Quantum energy of scalar vibrations on a three-dimensional net with coordination 2, 3 and 4 at T = 1/10

The infinite net has sites A to E in each cell (r₁,r₂,r₃). The bonds are A–B, A–E(0,0,−1), B–C, B–C(1,0,0), B–D, C–D(0,−1,0), D–E, D–E(−1,0,0) and their translates, where a bare letter means cell 0. Each site has one displacement u, with mass 1 on A, B, D, E and 4 on C. Bonds have energy ½κ(u − u′)², with κ = 1 on every bond. With ħ and Boltzmann's constant 1, bound W, the excess of the quantum over the classical mean energy per mode.

Bounds are rounded outwards (lower ones down, upper ones up), and the gaps between them come from the printed numbers.

W is the mean of g = T(y coth y − 1), y = 5√x, over the eigenvalues x = ω² of D, the matrix of force constants with each row divided by the mass of its site. As a sum of 2Tx/(x + ν²) over Matsubara frequencies ν, g(x) has derivatives of alternating sign. The absolute entries of D map the site weights (2, 4, 1, 6, 4) to (12, 26, 17/4, 37, 26), at most 13/2 times as much, so x ≤ 13/2.

Site A has two springs to mass 1, so Dᵢᵢ = 2 and (D²)ᵢᵢ = 2² + 2×1 = 6.
Site B has two springs to mass 4 and two springs to mass 1, so Dᵢᵢ = 4 and (D²)ᵢᵢ = 4² + 2×1/4 + 2×1 = 37/2.
Site C has three springs to mass 1, so Dᵢᵢ = 3/4 and (D²)ᵢᵢ = (3/4)² + 3×1/4 = 21/16.
Site D has one spring to mass 4 and three springs to mass 1, so Dᵢᵢ = 4 and (D²)ᵢᵢ = 4² + 1/4 + 3×1 = 77/4.
Site E has three springs to mass 1, so Dᵢᵢ = 3 and (D²)ᵢᵢ = 3² + 3×1 = 12.

For k = 0, 1, …, the moments mₖ = ⟨xᵏ⟩ begin 1, 11/4, 913/80, 17479/320, 356961/1280, 1514219/1024. The means of (13/2 − x)xᵏ begin 15/4, 517/80, 6259/320, 97493/1280, 1709891/5120, 32144773/20480.

A Gauss, Radau or Lobatto rule replaces the spectrum by a few weighted nodes with the same moments up to order K, fixing none, one or both ends of x's range as nodes. The others are the roots of a polynomial that is orthogonal under the weight which vanishes at those ends. The rule integrates a Hermite interpolant of g, whose remainder has one sign, so rules with a node at 0 give lower bounds and the others upper bounds.
K = 1: Lobatto gives (15/26) g(0) + (11/26) g(13/2), so W ≥ 0.497.
   Gauss gives g(11/4), so W ≤ 0.730.
K = 2: Radau gives (28/83) g(0) + (55/83) g(83/20), so W ≥ 0.608.
   Radau gives 0.7851 g(517/300) + (308/1433) g(13/2) ≈ 0.4368 + 0.2525, so W ≤ 0.690.
K = 3: Lobatto gives 0.2484 g(0) + 0.61474 g(569/188) + 0.13684 g(13/2) ≈ 0 + 0.473 + 0.161, so W ≥ 0.634.
   Gauss, from the roots of 140x² − 845x + 726, gives 0.56763 g(1.0375) + 0.4324 g(4.998) ≈ 0.2323 + 0.4401, so W ≤ 0.673.
K = 4: Radau, from the roots of 264x² − 1898x + 2633, gives 0.1619 g(0) + 0.49548 g(1.8776) + 0.3426 g(5.312) ≈ 0 + 0.2899 + 0.3605, so W ≥ 0.650.
   Radau, from the roots of 9188x² − 46319x + 31900, gives 0.4854 g(0.8231) + 0.4358 g(4.218) + 0.07882 g(13/2) ≈ 0.172 + 0.404 + 0.093, so W ≤ 0.669.
K = 5: Lobatto, from the roots of 102080x² − 622284x + 680297, gives 0.1190 g(0) + 0.452143 g(1.42750) + 0.3729167 g(4.668540) + 0.055937 g(13/2) ≈ 0 + 0.224895 + 0.365585 + 0.065712, so W ≥ 0.6561.
   Gauss, from the roots of 14432x³ − 135724x² + 336879x − 165770, gives 0.4030 g(0.6510) + 0.34945 g(3.1473) + 0.2475558 g(5.606063) ≈ 0.12238 + 0.27503 + 0.26831, so W ≤ 0.6658.

Gaps are relative to the last row's midpoint, W ≈ 0.664, and some odd K are skipped.
K | W ≥ | W ≤ | gap/W
6 | 0.6605 | 0.6650 | 0.68%
7 | 0.6618 | 0.6644 | 0.39%
8 | 0.6627 | 0.6642 | 0.23%
10 | 0.66329 | 0.66378 | 0.074%
12 | 0.66354 | 0.66369 | 0.023%
14 | 0.663602 | 0.663653 | 0.0077%
16 | 0.663618 | 0.663637 | 0.0029%
These rules and 16 exact moments took 0.2 s. The Wigner–Kirkwood series begins 55/24 − 4565/288 + 312125/1728 − 74366875/32256 ≈ −2138, with growing terms. Over a range of T, K = 8 gives:
T | W ≥ | W ≤
2/5 | 0.424517 | 0.424519
1/5 | 0.570945 | 0.571035
1/10 | 0.6627 | 0.6642
1/20 | 0.7107 | 0.7140
1/40 | 0.7347 | 0.7390

Taking diagonal elements on C alone, with moments 1, 3/4, 21/16, 291/64, 5253/256, 104179/1024, …, bounds its kinetic energy per coordinate: 0.1989724 ≤ ⟨p²/2m⟩ ≤ 0.1989818, where classically it is 1/20.